Closed-form bounds for a benzenoid C₃₃H₁₉ radical of eight rings in the Hubbard model

The molecule is C₃₃H₁₉, with the SMILES [CH]1c2ccc3c(ccc4c5ccccc5ccc34)c2-c2cc3ccccc3c3cccc1c23. Its 33 carbons, numbered in that order, have one π orbital each, and the 40 bonds are 1–2–…–18, 19–20–…–33, 1–32, 2–19, 5–18, 6–19, 9–18, 10–15, 20–33, 22–27 and 28–33. The Hamiltonian is H = −t Σ hᵢⱼ + U Σ nᵢ↑nᵢ↓, where hᵢⱼ = Σσ (c†ᵢσ cⱼσ + h.c.) hops along a bond. Here t = 1 and U = 6, so energies are in units of t.

We bracket E₀, the lowest energy of this finite lattice model with 33 π electrons, from the bond graph and its spectrum. Working figures are rounded, while bounds come from interval arithmetic.

Bounds are rounded outwards (lower ones down, upper ones up), and working figures to the nearest. Gaps and percentages come from the printed bounds.

The graph is bipartite, with the 17 atoms 1, 3, 5, 7, 9, 11, 13, 15, 17, 19, 21, 23, 25, 27, 29, 31 and 33 on one sublattice and 16 on the other, so by Lieb's theorem the ground state has spin 1/2. Its adjacency matrix A has one zero eigenvalue, and the others are ±x, where y = x² solves y¹⁶ − 40y¹⁵ + 719y¹⁴ − … + 7046 = 0. So x = 2.6126, 2.4621, 2.2286, 2.0351, 1.8175, 1.6248, 1.5161, 1.4609, 1.2894, 1.2462, 1.1399, 1, 0.8722, 0.7834, 0.6936 and 0.5067. Dropping the repulsion gives E₀ ≥ −2Σx ≥ −46.579.

Langer and Mattis's bound splits H − 49.5 by spin, into two copies of Tσ + 1.5Σsᵢ(nᵢσ − ½), where Tσ is one spin's hopping and sᵢ = 2nᵢ,−σ − 1 = ±1 is conserved. With s the diagonal matrix of those signs, each is at least −½tr√(A² + 2.25 − 1.5(As + sA)). Changing sign on one sublattice reverses only the last term, so by concavity it can be dropped:
E₀ ≥ 49.5 − tr√(A² + 2.25) ≈ 49.5 − 2(3.0126 + 2.8830 + 2.6864 + 2.5282 + 2.3565 + 2.2113 + 2.1327 + 2.0939 + 1.9780 + 1.9501 + 1.8840 + 1.8028 + 1.7351 + 1.6923 + 1.6526 + 1.5833) − 1.5 = −20.3656, and the certified bound is E₀ ≥ −20.366.

Counting closed walks avoids the eigenvalues. From tr A² = 80, Jensen's inequality gives E₀ ≥ 49.5 − 33√(80/33 + 2.25) ≥ −21.846. The graph has 40 bonds, 61 two-bond paths, 95 three-bond paths, 14 three-armed stars and eight 6-cycles, so tr A⁴ = 2×40 + 4×61 = 324 and tr A⁶ = 2×40 + 12×61 + 6×95 + 12×14 + 12×8 = 1646. The Gauss rule with these moments of y = x² has nodes at the roots of 2146y² − 14199y + 13352, 1.1351 and 5.4814, with weights 23.2119 and 9.7881. It can only overestimate √(y + 2.25), whose fourth derivative is negative, so E₀ ≥ −20.423, which recovers 96% of the 1.480 that Jensen lost.

For upper bounds, let the two spins fill the negative levels of −A with opposite staggered potentials ±Δ. At Δ = 2.6, with ω = √(x² + Δ²), each eigenvalue ±x contributes −x²/ω to the hopping energy and Δ/ω to the total staggered moment.

x | eigenvalues | ω | x²/ω | Δ/ω
2.6126 | 2 | 3.686 | 1.852 | 0.705
2.4621 | 2 | 3.581 | 1.693 | 0.726
2.2286 | 2 | 3.424 | 1.451 | 0.759
2.0351 | 2 | 3.302 | 1.254 | 0.787
1.8175 | 2 | 3.172 | 1.041 | 0.820
1.6248 | 2 | 3.066 | 0.861 | 0.848
1.5161 | 2 | 3.010 | 0.764 | 0.864
1.4609 | 2 | 2.982 | 0.716 | 0.872
1.2894 | 2 | 2.902 | 0.573 | 0.896
1.2462 | 2 | 2.883 | 0.539 | 0.902
1.1399 | 2 | 2.839 | 0.458 | 0.916
1.0000 | 2 | 2.786 | 0.359 | 0.933
0.8722 | 2 | 2.742 | 0.277 | 0.948
0.7834 | 2 | 2.715 | 0.226 | 0.958
0.6936 | 2 | 2.691 | 0.179 | 0.966
0.5067 | 2 | 2.649 | 0.097 | 0.982
0.0000 | 1 | 2.600 | 0.000 | 1.000

The hopping energy is −24.680, and the moment per atom is m = 0.8716. Each atom's double occupancy is (1 − mᵢ²)/4, and uneven moments only lower the total, so this spin-density wave's repulsion is at most 49.5(1 − m²) ≈ 11.896, and E₀ ≤ −12.783. A self-consistent unrestricted determinant reaches −12.807, with |n↑ − n↓| = 0.89 (1, 3, 4, 7, 8, 11, 12, 13, 14, 16, 17, 21, 23, 24, 25, 26, 29, 30, 31), 0.85 (19, 33) and 0.84 (2, 5, 6, 9, 10, 15, 18, 20, 22, 27, 28, 32) on the atoms in brackets.

A product of singlets puts the six-electron ground state on the hexagons {1, 2, 19, 20, 32, 33}, {5, 6, 7, 8, 9, 18}, {10, 11, 12, 13, 14, 15} and {22, 23, 24, 25, 26, 27} (at most −2.6485 each) and the two-electron one on 3–4, 16–17, 28–29 and 30–31 (3 − √13 = −0.6056 each), and leaves one electron on atom 21. The other 12 bonds average to zero, so E₀ ≤ −13.016.

With the product of singlets, −20.366 ≤ E₀ ≤ −13.016, a gap of 56% of that state's binding energy from separate atoms. Redoing the closed-form constructions at other U gives:

U | E₀ ≥ | ≤ spin-density wave | ≤ product of singlets | gap to the best of these
0.5 | −42.789 | −42.457 | −36.163 | 0.78%
1 | −39.408 | −38.336 | −32.650 | 2.8%
2 | −33.736 | −30.154 | −26.581 | 12%
4 | −25.660 | −18.308 | −17.988 | 40%
8 | −16.721 | −9.759 | −10.080 | 66%
16 | −9.450 | −4.968 | −5.226 | 81%